Temple and Lehmann bounds for a sum of two powers in the s wave

In the continuum in three dimensions, H = −∇² + V(r) (ħ = 1, mass ½), with V(r) = √r − 1/√r. Bound the lowest level E with ℓ = 0, using N-term polynomials in r times r e^(−0.7r) or in r² times r e^(−0.175r²) as reduced radial functions. Errors are relative to the kinetic energy.

Bounds are rounded outwards (lower ones down, upper ones up), and Temple's parameter ρ is rounded down. Errors and the gap come from the printed numbers.

Temple's bound, E ≥ ⟨H⟩ − σ²/(ρ − ⟨H⟩) with σ² = ⟨H²⟩ − ⟨H⟩², follows from (H − E)(H − ρ) ≥ 0. It needs a ρ above ⟨H⟩ and no higher than the rest of this sector's spectrum. Interval arithmetic shows V ≥ 2.2121 − 0.0144/sinh²(0.3r) − 2.364525 sech²(0.3r). That Pöschl–Teller potential, a constant plus α²s(s − 1)/sinh²(αr) − α²b(b + 1) sech²(αr) with α = 0.3, s = 0.8 and b = 4.65, adds −α²(b − s − 2n)² to that constant for n nodes. It therefore has its second level at 2.2121 − (0.3·1.85)² ≈ 1.9041, so take ρ = 1.9. For reference, node counting gives 1.06516449 < E < 1.06516450, with a kinetic energy near 0.535. The tables give the N-term Ritz upper bound, that state's variance and Temple bound, and Lehmann's lower bound. Brackets give errors from the middle of the node count's interval.

For u = r e^(−0.7r), Hu/u = 1.4/r − 1/√r − 0.49 + √r. ⟨1/r⟩ = 0.7, ⟨1/√r⟩ = 3√35 √π/40 ≈ 0.786448 and ⟨√r⟩ = 15√35 √π/112 ≈ 1.40437, so ⟨H⟩ ≈ 1.10792. The square is 1.96/r² − 2.8/r^(3/2) − 0.372/r + 3.78/√r − 1.7599 − 0.98√r + r, so ⟨H²⟩ ≈ 1.9208 − 2.0553 − 0.2604 + 2.9728 − 1.7599 − 1.3763 + 2.1429 ≈ 1.5846 and σ² ≈ 0.3571. Temple subtracts 0.3571/0.7921 ≈ 0.4508.
With u normalized and ru added, the matrices of 1, H and H² are S ≈ [[1, 2.14286], [2.14286, 6.12245]], H ≈ [[1.10792, 2.45656], [2.45656, 8.7742]] and G ≈ [[1.5846, 2.40523], [2.40523, 14.9402]]. From the unrounded entries, Ritz's equation is λ² − 3.28581λ + 2.40849 ≈ 0. Lehmann's bound, the best Temple bound in the span, is the root below ρ of det(G − ρH − λ(H − ρS)), here λ² − 12.9410λ + 12.2692 ≈ 0.
N | Ritz | its σ² | its Temple bound | Lehmann
1 | 1.108 (8.0%) | 0.357 | 0.657 (76%) | 0.657 (76%)
2 | 1.104 (7.3%) | 0.489 | 0.489 (108%) | 1.030 (6.6%)
3 | 1.078 (2.4%) | 0.119 | 0.933 (25%) | 1.0564 (1.6%)
4 | 1.0664043 (0.23%) | 0.006589491 | 1.0584 (1.3%) | 1.0633 (0.35%)
6 | 1.065246 (0.015%) | 0.00119 | 1.0638 (0.26%) | 1.06476 (0.076%)
8 | 1.0651684 (0.00073%) | 0.000394 | 1.06469 (0.089%) | 1.06490 (0.049%)
At N = 8 (80 ms), the Ritz state's innermost 1% of probability carries 95% of σ², and its outermost 1% carries 2%. The node count's ρ = 1.989 would take Lehmann's bound to 1.065073 (0.017%).

For u = r e^(−0.175r²), Hu/u = −1/√r + 1.05 + √r − 0.1225r². ⟨1/√r⟩ ≈ 0.7866710, ⟨√r⟩ ≈ 1.348289 and ⟨r²⟩ = 30/7 ≈ 4.285714, so ⟨H⟩ ≈ 1.086618. The square is 1/r − 2.1/√r − 0.8975 + 2.1√r + r + 0.245r^(3/2) − 0.25725r² − 0.245r^(5/2) + 0.01500625r⁴, so ⟨H²⟩ ≈ 0.6675581 − 1.6520092 − 0.8975000 + 2.8314077 + 1.9073089 + 0.6883371 − 1.1025000 − 1.6516545 + 0.4593750 ≈ 1.250323 and σ² ≈ 0.069584. Temple subtracts 0.069584/0.81338 ≈ 0.08555.
Adding r²u gives S ≈ [[1, 4.28571], [4.28571, 30.6122]], H ≈ [[1.08662, 4.68191], [4.68191, 46.6929]] and G ≈ [[1.25032, 5.41824], [5.41824, 83.0656]]. From the unrounded entries, Ritz's equation is λ² − 3.25246λ + 2.35340 ≈ 0. Lehmann's is λ² − 3.82647λ + 2.82849 ≈ 0.
N | Ritz | its σ² | its Temple bound | Lehmann
1 | 1.087 (4.1%) | 0.0696 | 1.001 (12%) | 1.001 (12%)
2 | 1.08658 (4.0%) | 0.06962 | 1.000 (12%) | 1.001 (12%)
3 | 1.0701 (0.92%) | 0.03494 | 1.027 (7.1%) | 1.035 (5.6%)
4 | 1.0690 (0.72%) | 0.0306 | 1.032 (6.2%) | 1.036 (5.5%)
6 | 1.0667 (0.29%) | 0.0191 | 1.043 (4.1%) | 1.046 (3.6%)
8 | 1.06592 (0.14%) | 0.0137 | 1.049 (3.0%) | 1.051 (2.6%)
At N = 8 (0.1 s), the Ritz state's innermost 1% of probability carries 63% of σ², and its outermost 1% carries 3%.

With ρ = 1.9, the tables give at best 1.06490 ≤ E ≤ 1.0651684, a gap of 0.050%.